Local energies of the XXZ chain in a longitudinal field

Each site n ∈ ℤ has a spin ½, with Pauli matrices Xₙ, Yₙ, Zₙ, and

H = Σₙ [XₙXₙ₊₁ + YₙYₙ₊₁ − 0.5 (ZₙZₙ₊₁ + Zₙ)].

Bound the ground-state energy per site, e, by Barta's inequality with Jastrow functions.

Bounds are rounded outwards (lower ones down, upper ones and ⟨H⟩ up), but a fraction's decimal after ≈ is rounded to the nearest. Gaps come from the printed bounds.

Turning sites 1, 3, … by π about z leaves no positive off-diagonal element. The ground state is then nonnegative, so for any ψ > 0, e is an average of the local energy Hψ/ψ per site over configurations, and at least its minimum.

For ψ = 1 the local energy is −1 on the repeated pattern ↑, 0 on ↓, −1.5 on ↑↓, −4/3 on ↑↑↓ and −1.25 on ↑↑↑↓, and a search of all patterns finds nothing lower than −1.5.

For ψ = Πₙ u^((1/2) ZₙZₙ₊₁), lowering Zₙ and raising Zₙ₊₁ multiplies ψ by u^(−Zₙ₋₁ + Zₙ₊₂) (with the values before the move).

pattern | local energy | at u = 9/10
↑ | −1 | −1.0000
↓ | 0 | 0.0000
↑↓ | 0.5 − 2u² | −1.1200
↑↑↓ | −4/3 | −1.3333
↑↑↑↓ | −1.25 | −1.2500
↑↑↓↓ | −u⁻² | −1.2346

Each piece of the local energy depends on at most four consecutive spins, so a configuration is a path through overlapping words, and the lowest is a cycle. The table shows a few, including the lowest from a search of them all, the pattern ↑↑↓, so e ≥ −4/3 ≈ −1.3333.

A matrix-product state of bond dimension 32 gives e ≤ −1.191. Each row below optimizes one factor for every product of z components of its type. The factors printed above were simplified, so a row of the same type can do better. A gap is the distance to −1.191 as a fraction of |e| ≈ 1.191.

products | factors | e ≥ | gap | some lowest patterns | ⟨H⟩ in ψ | time
one site | 1 | −1.5 | 26% | ↑↓ | −0.99999 | 0.01 s
pairs, distance ≤ 1 | 2 | −4/3 | 12% | ↑↑↓ | −1.025 | 0.01 s
pairs, distance ≤ 2 | 3 | −1.25001 | 5.0% | ↑↑↓, ↑↑↑↓, ↑↑↑↓↑↓ | −1.051 | 0.01 s
pairs, distance ≤ 3 | 4 | −1.225 | 2.9% | ↑↑↓, ↑↑↑↓↓, ↑↑↓↑↓ | −1.070 | 0.01 s
pairs, distance ≤ 4 | 5 | −1.225 | 2.9% | ↑↑↓, ↑↑↑↓↓, ↑↑↓↑↓ | −1.070 | 0.02 s
pairs, distance ≤ 5 | 6 | −1.214 | 1.9% | ↑↑↑↑↑↓↓, ↑↑↑↑↓↑↓, ↑↑↑↓↑↑↓ | −1.082 | 0.06 s
pairs, distance ≤ 6 | 7 | −1.206 | 1.3% | ↑↑↓, ↑↑↑↑↓↑↑↓↓, ↑↑↑↑↓↑↓↑↓ | not computed | 0.2 s
degree ≤ 4, distance ≤ 4 | 15 | −1.225 | 2.9% | ↑↓, ↑↑↓, ↑↑↑↑↓↓ | −1.019 | 0.1 s
degree ≤ 4, distance ≤ 5 | 26 | −1.214 | 1.9% | ↑↑↑↑↑↓↓, ↑↑↑↑↓↑↓, ↑↑↑↓↑↑↓ | −1.030 | 0.5 s

So local energies and that state give −1.206 ≤ e ≤ −1.191. The lower bound comes from the optimized factors of the row “pairs, distance ≤ 6”, by a separate certificate that is not printed. For comparison, locally translation-invariant density matrices on seven spins give e ≥ −1.214 (0.5 s), a gap of 0.023, which is 1.5 times wider than the 0.015 of local energies.